Moment hierarchy for the spin-1/2 Heisenberg model on the bilayer kagome lattice, J = (1, 1)

Spins 1/2 sit on the infinite bilayer kagome lattice. Its 2D cell has six sites (A1 to A6), and A2(0,1) is A2 shifted by (0,1) cells. Each cell's 15 bonds form two symmetry classes:
class 1, J₁ = 1: A1–A2, A1–A2(0,1), A1–A3, A1–A3(−1,1), A2–A3, A2–A3(−1,0), A4–A5, A4–A5(−1,1), A4–A6, A4–A6(0,1), A5–A6, A5–A6(1,0) (in a layer, making separate nets)
class 2, J₂ = 1: A1–A4, A2–A6, A3–A5 (rungs, making dimers)
H = Σ J Sᵢ·Sⱼ counts each bond once, with ħ = 1. Bound the ground-state energy per site, e.

Bounds and proved ranges are rounded outwards (lower ends down, upper ends up), and a tiny safety margin can shift even round values. Gaps and percentages come from the printed numbers.

Let c₁, c₂ be the means of ⟨S·S⟩ over each class. Then e = 2c₁ + 0.5 c₂. Squares give a first bound. Their four-spin terms cancel by S×S = iS, and an unbonded pair is given its extreme S·S.
Let S be A1's spin, and L₁ the sum over A2, A2(0,1), A3, A3(−1,1) and L₂ the spin of A4. For U = −2.89 S − 0.45 L₁ − 0.5 L₂ + iS×(0.9 L₁ + L₂) and V = 1.44 + S·(0.9 L₁ + L₂),
  0 ≤ U†·U + V² = 8.337675 + 8.775 S·L₁ + 9.55 S·L₂ + 0.81 L₁² + 1.8 L₁·L₂ + L₂².
On average S·L₁ = 4c₁, S·L₂ = c₂, L₁² ≤ 5 + 4c₁, L₁·L₂ ≤ 1 and L₂² = 0.75, so 38.34 c₁ + 9.55 c₂ ≥ −14.937675.
Multiplying by 0.05216 gives e ≥ −0.77915 + R, with the remainder R = 0.00019 c₁ + 0.00188 c₂ (rounded away from zero). Since c₁ ≥ −3/4 and c₂ ≥ −3/4, R ≥ −0.00156. So e ≥ −0.7808.

Any state bounds e from above. These repeat a unit along the given cell vectors, perhaps with commuting or disjoint gates on top, so that interval arithmetic can evaluate them on the infinite lattice.
optimized unit | repeated by | e ≤
six unentangled spins | (1,0) (0,1) | −0.375 + 10⁻⁶
six spins with 15 commuting gates exp(−iθSᶻSᶻ), one a bond, in local axes | (1,0) (0,1) | −0.5103
one 14-site and one 10-site cluster | (2,0) (0,2) | −0.5397
one 12-site cluster joined by three 4-site gates | (1,0) (1,−2) | −0.5730

The matrix ⟨P†Q⟩ over any list of operators is positive semidefinite in every state. A ground state averaged over symmetries keeps its energy, so entries can be equated under translations and 24 point operations, and many vanish or coincide by spin symmetries and time reversal. Optimizing over the remaining entries, or moments, is a semidefinite program, whose dual certificate is verified in interval arithmetic. The list is centred on A1, with 1 included, and reach is the sum of an operator's sites' distances from the centre, in bonds. For example, with A1, A2, A4 as sites 0 to 2, the matrix's real part, summed over components, includes
P \ Q | S₀ | S₁ | S₂ | iS₀×S₁ | iS₀×S₂
S₀ | 3/4 | c₁ | c₂ | −c₁ | −c₂
S₁ | c₁ | 3/4 | ⟨S₁·S₂⟩ | c₁ | 0
S₂ | c₂ | ⟨S₁·S₂⟩ | 3/4 | 0 | c₂
iS₀×S₁ | −c₁ | c₁ | 0 | 3/8 − (1/2)c₁ | (1/2)⟨S₁·S₂⟩
iS₀×S₂ | −c₂ | 0 | c₂ | (1/2)⟨S₁·S₂⟩ | 3/8 − (1/2)c₂

rung | operators added (how many) | moments | e ≥ | relative gap to −0.5730 | uncertified c₁, c₂ | seconds
1 | Sᵢ to reach 1 (6) | 5 | −1.1251 | 96% | −0.38, −0.75 | <0.1
2 | Sᵢ to reach 4 (72) | 59 | −1.1251 | 96% | −0.38, −0.75 | <0.1
3 | Sᵢ·Sⱼ on bonds to reach 4 (29) | 102 | −0.8097 | 41% | −0.25, −0.62 | 0.1
4 | Sᵢ×Sⱼ on bonds to reach 6 (75) | 346 | −0.6577 | 15% | −0.22, −0.43 | 0.4
5 | rank-2 SᵢSⱼ on bonds to reach 4 (29) | 346 | −0.6577 | 15% | −0.22, −0.43 | 0.6
6 | products of spins two steps apart to reach 3 (96) | 922 | −0.6522 | 14% | −0.21, −0.46 | 1
7 | three-spin products to reach 3 (104) | 1356 | −0.6266 | 9.4% | −0.19, −0.50 | 5
8 | Sᵢ·Sⱼ on bonds to reach 12 (355); Sᵢ×Sⱼ on bonds to reach 10 (239); rank-2 SᵢSⱼ on bonds to reach 12 (355); products of spins two steps apart to reach 4 (234); three-spin products to reach 4 (168) | 6281 | −0.6241 | 8.9% | −0.19, −0.49 | 220
Rank 2 is the symmetric traceless part of the tensor product, and pairs two steps apart get all three products. Three-spin products live on connected triples, as Sᵢ(Sⱼ·Sₖ) and Sᵢ·(Sⱼ×Sₖ). The levels of a two-arm star require c₁ + c₂ ≥ −1, but rungs 1 and 2 have −1.13 and −1.13. Rung 3 has −0.87.

Starting from rung 7's −0.6266, each group of operators is either dropped or extended by one shell, and the extensions' gains were used to choose rung 8:
operators | e ≥ if dropped | next reach (how many) | moments | e ≥ if extended
Sᵢ | −0.6302 | 5 (112) | 1683 | −0.6266
Sᵢ·Sⱼ on bonds | −0.6274 | 5 (61) | 1494 | −0.6265
Sᵢ×Sⱼ on bonds | −0.6336 | 7 (125) | 1712 | −0.6258
rank-2 SᵢSⱼ on bonds | −0.6267 | 5 (61) | 1494 | −0.6266
products of spins two steps apart | −0.6287 | 4 (234) | 2074 | −0.6262
three-spin products | −0.6522 | 4 (168) | 2294 | −0.6260
Dropping three-spin products costs most, 0.0256 or 48% of that rung's gap. Of the extensions that were run, that of Sᵢ×Sⱼ on bonds gains most, 0.0008 or 1.5% of that rung's gap. Adding Sᵢ·Sⱼ on bonds gained 0.3154 at first, but only 0.0008 of that is lost by dropping them now.

Rung 8 raises the −0.7808 worked out above to −0.6241, with a separate certificate that isn't printed. So −0.6241 ≤ e ≤ −0.5730, which is 0.1980 to 0.2491 below the unentangled state's −0.375. Diagonalizing 18 sites with periods (1,1) (1,−2) gives an uncertified −0.6223. Minimizing and maximizing a mean under rung 7 and e ≤ −0.5730 bounds it too.
symmetry-averaged mean | rung 8, uncertified | best trial state | proved range
c₁ | −0.188 | −0.157 | −0.228 to −0.119
c₂ | −0.495 | −0.517 | −0.667 to −0.237
S·S on A1–A5 (2 steps) | 0.124 | not run | 0.056 to 0.140
S·S on A1–A2(1,0) (2 steps) | 0.045 | not run | −0.134 to 0.222
S·S on A1–A1(1,0) (3 steps) | −0.028 | not run | ≥ −0.351
S·S on A1–A5(−1,0) (3 steps) | −0.044 | not run | −0.279 to 0.182
S·S on A1–A4(1,0) (4 steps) | 0.028 | not run | not run

At other values of the spin S, rung 7 and a state with commuting gates, its repeating unit and angles chosen afresh for each row, give these bounds, beside the rung's uncertified means, all divided by S²:
S | e/S² ≥ | e/S² ≤ | relative gap | c₁ | c₂ | S·S on A1–A5
1 | −2.0087 | −1.7643 | 14% | −0.66 | −1.39 | 0.50
3/2 | −1.8331 | −1.6749 | 9.4% | −0.61 | −1.25 | 0.50
2 | −1.7464 | −1.6306 | 7.1% | −0.58 | −1.18 | 0.50
5/2 | −1.6951 | −1.6043 | 5.7% | −0.56 | −1.14 | 0.50
3 | −1.6612 | −1.5867 | 4.7% | −0.55 | −1.11 | 0.50